Bosons with frustrated hopping on the zigzag chain at filling 1/4

Each site of the infinite zigzag chain (short bonds join i to i + 1, and long bonds i to i + 2) holds any number of bosons, n = b†b. A site has 2 short bonds and 2 long bonds.
H = Σ_short K_ij + ½ Σ_long K_ij + Σ u_i, with K_ij = b_i†b_j + h.c. and u = 8n(n − 1).
Bound e, the lowest energy per site at mean density ⟨n⟩ = 1/4.

Bounds and percentage ranges are rounded outwards (lower ends down, upper ends up). Gaps and other percentages come from the printed numbers.

Anderson's bound writes H as a sum of overlapping cluster Hamiltonians h, each at least its lowest level. A chemical potential handles the density: replacing u by v = u + 3n shifts e by 0.75. Each h conserves N = Σ n, so small N can be diagonalized (levels at or near the minimum are rounded down, to certified floors). For the tail of large N, h is bounded by a sum of one-site floors, since ±K_ij ≤ n_i + n_j.
A short bond has h = K₁₂ + (1/3)(v₁ + v₂). On |0, 2⟩, |1, 1⟩, |2, 0⟩ it is [22/3, √2, 0; √2, 2, √2; 0, √2, 22/3]. For N = 0…2 the lowest levels are 0, −0.0001, 1.333. For whole n the floor is (8/3)n² − (8/3)n ≥ 0 on each end, so h ≥ 0 for all N.
A long bond has 1/2 times the h of a short bond.
So e ≥ −0.75 − 0.0001 − 0.0001 ≥ −0.751.

For the star of bonds around a site, let h be 0.5u + 1.2n at the centre, plus the mean of 0.27u + 0.66n + K over its 2 short neighbours, plus the mean of 0.23u + 0.21n + 0.5K over its 2 long neighbours. For N = 0…5 the lowest levels are 0, −0.1889, −0.189, −0.061, 0.256, 1.193. For whole n the floor is 4n² − 4.3n ≥ 2n − 2.3 on the centre, 1.08n² − 1.25n ≥ 2n − 2.18 on each of 2 tips and 0.92n² − 1.065n ≥ 2n − 2.45 on each of 2 tips, so h ≥ 2N − 11.56, which is at least 0.44 from N = 6 on. The stars add up to H with u replaced by u + 2.07n, so e ≥ −0.5175 − 0.189 ≥ −0.707.

Trial states bound e from above. The best Gutzwiller product of one-site states that was found has probabilities P(0), P(1), … ≈ 0.751, 0.248, 0.001, <0.001, … with |⟨b⟩| = 0.45; its phases are optimized over a 3-site cell. From its unrounded amplitudes, on-site energy 0.0112 and hopping −0.3046 give e ≤ −0.293. Products of clusters of 2 sites, holding 1/2 of the short bonds, give −0.301. Matrix-product states of bond dimension 2, 4, 8 and 12 give −0.320, −0.324, −0.326 and −0.327.

In the table, a cluster's bonds first have equal weights within a class, each with its share of its ends. Then each u, n and bond gets its own weight. The chemical potential is optimized for every entry. Sectors up to the listed N are certified one by one. A double star is a bond and every bond that touches it. A star's rim is the bonds among its tips. 'With all neighbours' adds every adjacent site, and all bonds among them. An asterisk means that the tail's floor is reached, so a higher N could do better. Gaps from the reweighted bounds to −0.327 are relative to T = 0.332, the size of the hopping energy in the matrix-product state.
clusters | sites | N ≤ | states in the largest sector | e ≥ (equal) | e ≥ (reweighted) | gap | seconds
bonds | 2, 2 | 24 | 25 | −0.751 | −0.751 | 128% | 0.3
pairs of adjacent bonds of one class | 3, 3 | 4 | 15 | −0.751 | −0.751 | 128% | 0.1
triangles | 3 | 4 | 15 | −0.376 | −0.376 | 15% | 0.06
two triangles on one bond | 4 | 5 | 56 | −0.461 | −0.376 | 15% | 0.1
stars | 5 | 6 | 210 | −0.722 | −0.707 | 114% | 0.3
stars with their rims | 5 | 6 | 210 | −0.420 | −0.353 | 7.8% | 0.3
6 consecutive sites | 6 | 7 | 792 | −0.405 | −0.343 | 4.8% | 2
double stars | 6, 7 | 7 | 1716 | −0.588* | −0.371 | 13% | 8
triangles with all neighbours | 7 | 7 | 1716 | −0.431* | −0.341* | 4.2% | 4
bonds with all neighbours | 6, 7 | 7 | 1716 | −0.427* | −0.341* | 4.2% | 5

For the triangles with all neighbours, leaving the weights of n, of u or of the bonds unoptimized gives −0.345, −0.388 or −0.362. With all weights free, also making equivalent sites agree on every P(n) up to n = 4 adds nothing visible. Thus −0.341 ≤ e ≤ −0.327, and the Gutzwiller bound is too high by 10% to 15% of T.

With the hopping scaled by s, using reweighted triangles with all neighbours:
s | e ≥ | Gutzwiller e ≤ | its largest |⟨b⟩|
1/4 | −0.085 | −0.071 | 0.44
1/2 | −0.169 | −0.143 | 0.44
3/4 | −0.255 (limited by the tail) | −0.217 | 0.45
5/4 | −0.454 (limited by the tail) | −0.370 | 0.45
3/2 | −0.626 (limited by the tail) | −0.448 | 0.46
2 | −1.001 (limited by the tail) | −0.607 | 0.46
As e is concave in s, the true hopping energy at s = 1 is at least (−0.454 + 0.327)/0.25 = −0.508 and at most (−0.327 + 0.085)/0.75 < −0.322.